A two-dimensional exciton on an ionized acceptor in a trap: a lower bound from the local energy, built term by term

Particles 1 and 2 move in the xy plane with masses 1 and 1 and charges −1 and 1, around a fixed particle 3 of charge −1. The distances of 1 and 2 from 3 are a and b, and from each other u. Throughout, ∇² stands for Σ∇ᵢ²/mᵢ and ∇f·∇g for Σ∇ᵢf·∇ᵢg/mᵢ, summed over the moving particles. Harmonic traps of frequencies 0.8 and 0.25 pull 1 and 2 towards 3. E is the ground-state energy. In units with ħ = 1, in which the Coulomb energy of unit charges at unit distance is 1,
  H = −∇²/2 + V, with V = 1/a − 1/b − 1/u + 8a²/25 + b²/32.
A large variational calculation gives E ≈ −1.27441 (computed). The task is to prove a lower bound without a basis set.

The configurations are |a − b| ≤ u ≤ a + b. The cosines of the triangle's angles at 1, 2 and 3 are c₁ = (a² + u² − b²)/(2au), c₂ = (b² + u² − a²)/(2bu) and c = (a² + b² − u²)/(2ab). The lowest state is unique and has no nodes, so it is a function of a, b and u. With Δ = ∇²,
  |∇a|² = 1, |∇b|² = 1, |∇u|² = 2, ∇a·∇b = 0, ∇a·∇u = c₁, ∇b·∇u = c₂, Δa = 1/a, Δb = 1/b, Δu = 2/u.

The local energy of φ = exp(−S) is
  W = Hφ/φ = V + ΔS/2 − |∇S|²/2.
For any state ψ of this form, integration by parts gives ⟨ψ|H − W|ψ⟩ = ∫|∇ψ − ψ∇φ/φ|²/2 ≥ 0, so E ≥ inf W (Barta's inequality). Here S must be finite inside the region. It may have cusps, but no kink across a surface, which would add a delta function to W. W is concave in the coefficients of S, so optimizing them is a convex problem with one constraint for each configuration, and only a few constraints are active. Adding a multiple of f to S changes W at the rate Δf/2 − ∇S·∇f. It can raise the best bound by at most its coefficient times the sum of these rates, weighted by the active constraints' Lagrange multipliers. Limits are for ε → 0⁺. Where W diverges, the constraint is that its leading coefficient is not negative, and the rates are those of that coefficient. The rates use the printed coefficients. Multipliers and optimized values are only computed. The multipliers add up to 1, apart from those where W diverges, and negligible ones are left out. “Proved” means that W ≥ the bound, with its denominators cleared, was verified rigorously for all configurations by Bernstein subdivision. Proved bounds are rounded down, and the gaps and their percentages come from the bounds and E as printed.

Start with S = αa + βb + γu + δa² + ηb², for which
  W = (α + 2)/(2a) + (β − 2)/(2b) + (γ − 1)/u − γ² + 2δ + 2η + 8a²/25 + b²/32 − (α + 2δa)²/2 − (β + 2ηb)²/2 − γc₁(α + 2δa) − γc₂(β + 2ηb).
With η = −0.02, δ = 0.3, γ = 1, β = 2 and α = −0.7, E ≥ −3.6 is proved, which leaves a gap of 2.3 to the computed E.
At the optimum, the active constraints are:
  (1) a = 1.53, b = 0.122, u = 1.652 (in line on opposite sides of 3): multiplier 0.68
  (2) a = 0.715, b = 0.798, u = 0.083 (in line on the same side of 3): multiplier 0.32

Each new term comes from a scan of simple ones, with constants sized from the variational wave function. Every candidate in turn is added, with all the coefficients roughly optimized, and one is picked by how much of the gap it closes, with a penalty for a long Δf. The other candidates shown are sampled afterwards, favouring those that gain, but leaving out any that beat it or nearly tie. Pairs of the candidates shown are tried too, though some may be skipped. A pair is kept only if it looks clearly better than those tried that include the term picked and have no tiny coefficient. The search also tries dropping a term that it added earlier, or changing any constant in it. These tries are reported only when they are adopted.

Round 1. About 170 candidates are tried for a term ζf, including these:
  f = au/(a + b + u), Δf = (a⁴ + 2a³b − 2a³u + 2a²b² − 2ab²u − b⁴ + 2b²u² + bu³)/(abu(a + b + u)²).
  f = ln(2 + b² + u²), Δf = 4(6 + a² + b²)/(2 + b² + u²)².
  f = au/(1 + a + b + u), Δf = 2a/(u(1 + a + b + u)) + u/(a(1 + a + b + u)) + 2c₁/(1 + a + b + u) − 2a(3 + c₁ + c₂)/(1 + a + b + u)² − au/(b(1 + a + b + u)²) − u(3 + 2c₁)/(1 + a + b + u)² + 4au(2 + c₁ + c₂)/(1 + a + b + u)³.
  f = ln(0.5 + a² + b²), Δf = 8/(0.5 + a² + b²) − 4a²/(0.5 + a² + b²)² − 4b²/(0.5 + a² + b²)².
  f = u²/(2 + a + b), Δf = 8/(2 + a + b) − u²/(a(2 + a + b)²) − u²/(b(2 + a + b)²) − 4u(c₁ + c₂)/(2 + a + b)² + 4u²/(2 + a + b)³.
With all the coefficients optimized again:
  f | rates at (1), (2) | weighted sum | best ζ | bound
  au/(a + b + u) | −1.33, 2.30 | −0.17 | no gain (meaning under about 1% of what is left to gain)
  ln(2 + b² + u²) | −2.3, −0.013 | −1.6 | −1.2 | −2.48
  au/(1 + a + b + u) | −1.2, 1.6 | −0.30 | no gain
  ln(0.5 + a² + b²) | −0.74, −0.19 | −0.56 | −0.27 | −3.40
  u²/(2 + a + b) | −3.1, 0.94 | −1.8 | −1.1 | −2.38
Keep u²/(2 + a + b), so that S = αa + βb + γu + δa² + ηb² + ζu²/(2 + a + b).
With ζ = −1.1, η = −0.12, δ = 0.34, γ = 1.1, β = 2 and α = 0.2, E ≥ −2.41 is proved, which leaves a gap of 1.1.
At the optimum, the active constraints are:
  (1) a = 0.773, b = 0.966, u = 0.193 (in line on the same side of 3): multiplier 0.48
  (2) a = 0.67, b = 0.11, u = 0.78 (in line on opposite sides of 3): multiplier 0.43
  (3) a = 3.2, b = 0.3, u = 2.9 (in line on the same side of 3): multiplier 0.09
  (4) a = 1, b = 1/ε + 1, u = 1/ε (particle 2 far away, in line on the same side of 3): ε²W → 1/32 − 2η², multiplier 1.9
  (5) a = ε + ε², b = ε², u = ε (both at 3, in line on the same side of 3): ε²W → β/2 − 1, multiplier 0.56

Round 2. About 170 candidates are tried for a term κf, including these:
  f = a(b − u)/(0.5 + b + u).
  f = ln(0.3 + u), Δf = 2/(u(0.3 + u)) − 2/(0.3 + u)².
  f = ln(2 − a + b + u), Δf = −1/(a(2 − a + b + u)) + 1/(b(2 − a + b + u)) + 2/(u(2 − a + b + u)) − 2(2 − c₁ + c₂)/(2 − a + b + u)².
  f = ln(0.5 + b² + u²), Δf = 8(3 + 2a² + 2b²)/(1 + 2b² + 2u²)².
  f = bu/(5 + b + u), Δf = 2b/(u(5 + b + u)) + u/(b(5 + b + u)) + 2c₂/(5 + b + u) − 2b(3 + c₂)/(5 + b + u)² − u(3 + 2c₂)/(5 + b + u)² + 2bu(3 + 2c₂)/(5 + b + u)³.
  f = ab/(a + b), Δf = a/(b(a + b)) + b/(a(a + b)) − 3a/(a + b)² − 3b/(a + b)² + 4ab/(a + b)³.
With all the coefficients optimized again:
  f | rates at (1), (2), (3), (4), (5) | weighted sum | best κ | bound
  a(b − u)/(0.5 + b + u) | 0.20, 1.4, 0.79, 0, 0 | 0.77 | 0.078 | −2.34
  ln(0.3 + u) | 0.28, −3.2, −0.092, 0, 0 | −1.2 | −0.089 | −2.29
  ln(2 − a + b + u) | −1.1, −0.41, 0.93, 0, 0.25 | −0.48 | −0.81 | −2.14
  ln(0.5 + b² + u²) | −1.6, −2.6, −0.072, 0, 0 | −1.9 | −0.27 | −2.06
  bu/(5 + b + u) | 0.35, 0.34, −0.34, 0, 0 | 0.28 | 0.25 | −2.34
  ab/(a + b) | −0.45, 0.50, −0.78, 0, 0.5 | 0.21 | no gain
Keep ln(0.5 + b² + u²), so that S = αa + βb + γu + δa² + ηb² + ζu²/(2 + a + b) + κ ln(0.5 + b² + u²).
With κ = −0.27, ζ = −0.8, η = −0.1, δ = 0.3, γ = 1.19, β = 2.12 and α = 0.16, E ≥ −2.08 is proved, which leaves a gap of 0.81.
At the optimum, the active constraints are:
  (1) a = 0.609, b = 0.775, u = 0.166 (in line on the same side of 3): multiplier 0.28
  (2) a = 0.445, b = 0.088, u = 0.533 (in line on opposite sides of 3): multiplier 0.27
  (3) a = 1.96, b = 0.5, u = 2.14 (104° apart as seen from 3): multiplier 0.24
  (4) a = 0.58, b = 0.32, u = 0.44 (49° apart as seen from 3): multiplier 0.21

Round 3. About 170 candidates are tried for a term νf, including these:
  f = a²/(0.5 + b + u)², Δf = 4/(0.5 + b + u)² − 2a²/(b(0.5 + b + u)³) − 4a²/(u(0.5 + b + u)³) − 8ac₁/(0.5 + b + u)³ + 6a²(3 + 2c₂)/(0.5 + b + u)⁴.
  f = ln(0.3 + a), Δf = 1/(a(0.3 + a)) − 1/(0.3 + a)².
  f = ln(1 + a + b + u), Δf = 1/(a(1 + a + b + u)) + 1/(b(1 + a + b + u)) + 2/(u(1 + a + b + u)) − 2(2 + c₁ + c₂)/(1 + a + b + u)².
  f = (b − u)²/(5 + b + u)³, Δf = 2(b − u)/(b(5 + b + u)³) − 4(b − u)/(u(5 + b + u)³) + 2(3 − 2c₂)/(5 + b + u)³ − 3(b − u)²/(b(5 + b + u)⁴) − 6(b − u)²/(u(5 + b + u)⁴) + 12(b − u)/(5 + b + u)⁴ + 12(3 + 2c₂)(b − u)²/(5 + b + u)⁵.
With all the coefficients optimized again:
  f | rates at (1), (2), (3), (4) | weighted sum | best ν | bound
  a²/(0.5 + b + u)² | 3.1, 1.1, 0.65, 0.39 | 1.4 | 0.30 | −1.75
  ln(0.3 + a) | 0.85, −0.67, −0.75, −0.88 | −0.31 | −1.0 | −1.87
  ln(1 + a + b + u) | 0.57, −0.14, −1.0, −0.32 | −0.19 | −0.16 | −2.04
  (b − u)²/(5 + b + u)³ | −0.020, −0.021, 0.0043, 0.018 | −0.0065 | −13 | −1.98
Keep a²/(0.5 + b + u)², so that S = αa + βb + γu + δa² + ηb² + ζu²/(2 + a + b) + κ ln(0.5 + b² + u²) + νa²/(0.5 + b + u)².
With ν = 0.3, κ = −0.18, ζ = −0.8, η = −0.125, δ = 0.38, γ = 1.18, β = 2.12 and α = −0.3, E ≥ −1.77 is proved, which leaves a gap of 0.50.
At the optimum, the active constraints are:
  (1) a = 0.65, b = 1, u = 0.35 (in line on the same side of 3): multiplier 0.31
  (2) a = 1.914, b = 0.614, u = 2.22 (112° apart as seen from 3): multiplier 0.28
  (3) a = 0.467, b = 0.082, u = 0.549 (in line on opposite sides of 3): multiplier 0.17
  (4) a = 0.76, b = 0.2, u = 0.56 (in line on the same side of 3): multiplier 0.14
  (5) a = 0.78, b = 0.14, u = 0.64 (in line on the same side of 3): multiplier 0.1
  (6) a = 1, b = 1/ε + 1, u = 1/ε (particle 2 far away, in line on the same side of 3): ε²W → 1/32 − 2η², multiplier 0.98
  (7) a = 1, b = 1 + ε, u = ε (particles 1 and 2 together): εW → γ − 16ν/27 − 1, multiplier 0.55

Round 4. About 170 candidates are tried for a term τf, including these:
  f = ab/(a + b).
  f = (b − u)²/(0.3 + a), Δf = 2(b − u)/(b(0.3 + a)) − 4(b − u)/(u(0.3 + a)) + 2(3 − 2c₂)/(0.3 + a) − (b − u)²/(a(0.3 + a)²) + 4c₁(b − u)/(0.3 + a)² + 2(b − u)²/(0.3 + a)³.
  f = (b − u)²/(1 + a)², Δf = 2(b − u)/(b(1 + a)²) − 4(b − u)/(u(1 + a)²) + 2(3 − 2c₂)/(1 + a)² − 2(b − u)²/(a(1 + a)³) + 8c₁(b − u)/(1 + a)³ + 6(b − u)²/(1 + a)⁴.
  f = bu/(2 + b + u)², Δf = 2b/(u(2 + b + u)²) + u/(b(2 + b + u)²) + 2c₂/(2 + b + u)² − 4b(3 + c₂)/(2 + b + u)³ − 2u(3 + 2c₂)/(2 + b + u)³ + 6bu(3 + 2c₂)/(2 + b + u)⁴.
  f = b²/(0.5 + a + u), Δf = 4/(0.5 + a + u) − b²/(a(0.5 + a + u)²) − 2b²/(u(0.5 + a + u)²) − 4bc₂/(0.5 + a + u)² + 2b²(3 + 2c₁)/(0.5 + a + u)³.
With all the coefficients optimized again:
  f | best τ | bound
  ab/(a + b) | no gain
  (b − u)²/(0.3 + a) | −0.081 | −1.65
  (b − u)²/(1 + a)² | −0.23 | −1.64
  bu/(2 + b + u)² | 0.68 | −1.74
  b²/(0.5 + a + u) | −0.18 | −1.69
Keep (b − u)²/(1 + a)², so that S = αa + βb + γu + δa² + ηb² + ζu²/(2 + a + b) + κ ln(0.5 + b² + u²) + νa²/(0.5 + b + u)² + τ(b − u)²/(1 + a)².
With τ = −0.24, ν = 0.22, κ = −0.1, ζ = −0.6, η = −0.11, δ = 0.39, γ = 1.014, β = 2 and α = −0.42, E ≥ −1.66 is proved, which leaves a gap of 0.39.
At the optimum, the active constraints are:
  (1) a = 1.28, b = 0.44, u = 1.56 (122° apart as seen from 3): multiplier 0.455
  (2) a = 0.586, b = 0.834, u = 0.338 (19° apart as seen from 3): multiplier 0.28
  (3) a = 0.646, b = 0.133, u = 0.513 (in line on the same side of 3): multiplier 0.25
  (4) a = 0.6, b = 0.22, u = 0.64 (90° apart as seen from 3): multiplier 0.01
  (5) a = 8.2, b = 8, u = 0.2 (in line on the same side of 3): multiplier 0.005
  (6) a = ε + ε², b = ε², u = ε (both at 3, in line on the same side of 3): ε²W → β/2 − 1, multiplier 0.79
  (7) a = 1, b = 1 + ε, u = ε (particles 1 and 2 together): εW → γ − 16ν/27 − τ/2 − 1, multiplier 0.36

Round 5. About 170 candidates are tried for a term ξf, including these:
  f = a²/(2 + b + u), Δf = 4/(2 + b + u) − a²/(b(2 + b + u)²) − 2a²/(u(2 + b + u)²) − 4ac₁/(2 + b + u)² + 2a²(3 + 2c₂)/(2 + b + u)³.
  f = (a − b)/(2 + a + b), Δf = −2(2 + 3a + 3b + a² + b²)(a − b)/(ab(2 + a + b)³).
  f = ln(5 + a + u), Δf = 1/(a(5 + a + u)) + 2/(u(5 + a + u)) − (3 + 2c₁)/(5 + a + u)².
  f = u²/(10 + a + b + u), Δf = 8/(10 + a + b + u) − u²/(a(10 + a + b + u)²) − u²/(b(10 + a + b + u)²) − 2u(5 + 2c₁ + 2c₂)/(10 + a + b + u)² + 4u²(2 + c₁ + c₂)/(10 + a + b + u)³.
  f = ln(0.3 + a).
  f = ln(5 + b² + u²), Δf = 4(15 + a² + b²)/(5 + b² + u²)².
  f = a²/(0.5 + b + u), Δf = 4/(0.5 + b + u) − a²/(b(0.5 + b + u)²) − 2a²/(u(0.5 + b + u)²) − 4ac₁/(0.5 + b + u)² + 2a²(3 + 2c₂)/(0.5 + b + u)³.
With all the coefficients optimized again:
  f | best ξ | bound
  a²/(2 + b + u) | no gain
  (a − b)/(2 + a + b) | −1.2 | −1.59
  ln(5 + a + u) | no gain
  u²/(10 + a + b + u) | −1.0 | −1.63
  ln(0.3 + a) | −0.49 | −1.60
  ln(5 + b² + u²) | −0.15 | −1.63
  a²/(0.5 + b + u) | 0.030 | −1.64
Some of their pairs, including the one that looked best, as ξf + θg:
  f | g | best ξ, θ | bound
  a²/(2 + b + u) | ln(5 + a + u) | 0.15, −0.77 | −1.63
  (a − b)/(2 + a + b) | ln(0.3 + a) | −1.1, −0.35 | −1.57
  ln(0.3 + a) | a²/(0.5 + b + u) | −0.53, 0.019 | −1.60
  u²/(10 + a + b + u) | ln(0.3 + a) | −2.7, −0.64 | −1.51
Keep u²/(10 + a + b + u) and ln(0.3 + a), so that S = αa + βb + γu + δa² + ηb² + ζu²/(2 + a + b) + κ ln(0.5 + b² + u²) + νa²/(0.5 + b + u)² + τ(b − u)²/(1 + a)² + ξu²/(10 + a + b + u) + θ ln(0.3 + a).
With θ = −0.65, ξ = −3, τ = −0.3, ν = 0.24, κ = −0.13, ζ = 0.2, η = −0.062, δ = 0.3, γ = 1.036, β = 2 and α = 0.286, E ≥ −1.52 is proved, which leaves a gap of 0.25.
At the optimum, the active constraints are:
  (1) a = 1.232, b = 0.366, u = 1.514 (135° apart as seen from 3): multiplier 0.4
  (2) a = 0.8, b = 0.3, u = 0.5 (in line on the same side of 3): multiplier 0.21
  (3) a = 0.33, b = 0.57, u = 0.24 (in line on the same side of 3): multiplier 0.14
  (4) a = 0.89, b = 1.16, u = 0.55 (27° apart as seen from 3): multiplier 0.12
  (5) a = 2.05, b = 1.9, u = 0.15 (in line on the same side of 3): multiplier 0.08
  (6) a = 0.997, b = 0.076, u = 0.921 (in line on the same side of 3): multiplier 0.05
  (7) a = ε + ε², b = ε², u = ε (both at 3, in line on the same side of 3): ε²W → β/2 − 1, multiplier 0.97

Round 6. The term u²/(2 + a + b) now adds little, as the others alone can reach −1.518.
Drop it, so that S = αa + βb + γu + δa² + ηb² + κ ln(0.5 + b² + u²) + νa²/(0.5 + b + u)² + τ(b − u)²/(1 + a)² + ξu²/(10 + a + b + u) + θ ln(0.3 + a).
With θ = −0.65, ξ = −2.2, τ = −0.27, ν = 0.24, κ = −0.13, η = −0.06, δ = 0.29, γ = 1.02, β = 2 and α = 0.31, E ≥ −1.53 is proved, which leaves a gap of 0.26.
At the optimum, the active constraints are:
  (1) a = 1.349, b = 0.453, u = 1.604 (117° apart as seen from 3): multiplier 0.45
  (2) a = 0.78, b = 0.27, u = 0.51 (in line on the same side of 3): multiplier 0.17
  (3) a = 0.53, b = 0.86, u = 0.33 (in line on the same side of 3): multiplier 0.13
  (4) a = 0.9, b = 0.1, u = 0.8 (in line on the same side of 3): multiplier 0.1
  (5) a = 0.32, b = 0.54, u = 0.22 (in line on the same side of 3): multiplier 0.09
  (6) a = 2.02, b = 1.9, u = 0.12 (in line on the same side of 3): multiplier 0.05
  (7) a = 0.92, b = 1.2, u = 0.56 (27° apart as seen from 3): multiplier 0.01
  (8) a = ε + ε², b = ε², u = ε (both at 3, in line on the same side of 3): ε²W → β/2 − 1, multiplier 0.97

Round 7. About 160 candidates are tried for a term ζf, including these:
  f = ln(5 + b² + u²).
  f = bu, Δf = 2b/u + u/b + 2c₂.
  f = (a − b)²/(0.3 + u)², Δf = 2(a − b)/(a(0.3 + u)²) − 2(a − b)/(b(0.3 + u)²) + 4/(0.3 + u)² − 4(a − b)²/(u(0.3 + u)³) + 8(a − b)(c₂ − c₁)/(0.3 + u)³ + 12(a − b)²/(0.3 + u)⁴.
  f = u²/(1 + a + b + u), Δf = 8/(1 + a + b + u) − u²/(a(1 + a + b + u)²) − u²/(b(1 + a + b + u)²) − 2u(5 + 2c₁ + 2c₂)/(1 + a + b + u)² + 4u²(2 + c₁ + c₂)/(1 + a + b + u)³.
With all the coefficients optimized again:
  f | best ζ | bound
  ln(5 + b² + u²) | −0.57 | −1.498
  bu | no gain
  (a − b)²/(0.3 + u)² | −0.035 | −1.460
  u²/(1 + a + b + u) | 0.37 | −1.493
Keep (a − b)²/(0.3 + u)², so that S = αa + βb + γu + δa² + ηb² + κ ln(0.5 + b² + u²) + νa²/(0.5 + b + u)² + τ(b − u)²/(1 + a)² + ξu²/(10 + a + b + u) + θ ln(0.3 + a) + ζ(a − b)²/(0.3 + u)².
With ζ = −0.035, θ = −0.6, ξ = −2.3, τ = −0.25, ν = 0.3, κ = −0.16, η = −0.053, δ = 0.35, γ = 1.078, β = 2 and α = 0.085, E ≥ −1.465 is proved, which leaves a gap of 0.19.

In all, S = 0.085a + 2b + 1.078u + 0.35a² − 0.053b² − 0.16 ln(0.5 + b² + u²) + 0.3a²/(0.5 + b + u)² − 0.25(b − u)²/(1 + a)² − 2.3u²/(10 + a + b + u) − 0.6 ln(0.3 + a) − 0.035(a − b)²/(0.3 + u)²
gives E ≥ −1.465. The gap is 8.2% of the first one. Optimized, all the terms give −1.460, and leaving out one that was added earlier would give:
  without ln(0.5 + b² + u²): −1.65
  without a²/(0.5 + b + u)²: −1.74
  without (b − u)²/(1 + a)²: −1.55
  without u²/(10 + a + b + u): −2.12
  without ln(0.3 + a): −1.63